Barta's bound for the XY model on a pair of butterflies sharing a wing tip

For 7 spins 1/2, H = Σ (−SᵢˣSⱼˣ − SᵢʸSⱼʸ) over 10 bonds: 1–2, 1–3, 1–4, 2–3, 2–4, 4–5, 4–6, 5–6, 5–7, 6–7. Bound the lowest energy E with total Sᶻ = 1/2, and the step from E to the lowest energy with Sᶻ = 3/2.

Bounds are rounded outwards (lower ones down, upper ones up) unless marked “about”, and the stars' minima are rounded down. Errors and the step's range come from the printed bounds.

Every exchange element is −1/2, though the graph has odd loops, so E ≥ min Hψ/ψ for any ψ > 0 on the 35 configurations with 3 spins down. If a counts antiparallel bonds, ψ = 1 has Hψ/ψ = −0.5a. As a is at most 8 and averages 10×2×3×4/(7×6) = 40/7, −4 ≤ E ≤ −2.857.

Take ψ = tᵃ with t = 1.14. Exchanging an antiparallel bond's spins adds −½t^(the change in a) to the diagonal energy. The worst configuration at each a:
a | configurations | down spins of the worst | Hψ/ψ
8 | 1 | {3,4,7} | −½(4t⁻¹ + 4t⁻³) ≥ −3.105
7 | 8 | {3,4,5} | −½(t + 1 + 5t⁻¹) ≥ −3.263
6 | 14 | {1,4,5} | −½(4t + 2) ≥ −3.280
5 | 8 | {1,3,7} | −½(t³ + 3t + 1) ≥ −2.951
4 | 2 | {1,2,4} | −½(2t³ + 2t) ≥ −2.622
2 | 2 | {1,2,3} | −½(2t³) ≥ −1.482
So E ≥ −3.280. Raising t worsens the row a = 6, and lowering it a = 7. Numerically, those values of a hold 44% and 36% of the true state's weight.

For comparison, a star of d bonds with Sᶻ = m has its lowest level at −Δ/4 − ½√((d+1)²/4 + (Δ² − 1)m²) if |m| ≤ (d − 1)/2, where Δ = 0 is the zz coupling. Its polarized states, at Δd/4, lie higher. H is half the sum of the stars of 2, 3 and 4 bonds around every site, with the minima −½√(1.5² − 1×0.5²), −4/4 and −½√(2.5² − 1×0.5²), so E ≥ ½(−2×0.708 − 4×1 − 1.225) = −3.3205.

The eigenvector certifies −3.05921 ≤ E ≤ −3.05920. Barta's and Rayleigh's bounds, each optimized, with parameters counted after symmetry and errors relative to that upper end:
  tᵃ (1 parameter): −3.271 (6.9%) and −3.015 (1.4%)
  a factor per bond and site (5 parameters): −3.075 (0.52%) and −3.05908 (0.0039%)
  + pairs at distance 2 (6 parameters): −3.0651 (0.19%) and −3.05919 (<0.001%)
  + all pairs (6 parameters): −3.0651 (0.19%) and −3.05919 (<0.001%)
Rayleigh's best t is about 1.238, and at its unrounded value Barta's bound is about −3.5.

With 2 spins down, such functions give [−2.56482, −2.56481]. So by them alone the step lies between −2.56482 + 3.05919 = 0.49437 and −2.56481 + 3.0651 = 0.50029. That sector's eigenvector certifies [−2.56482, −2.56481], and the two eigenvectors narrow the difference to [0.49438, 0.4944].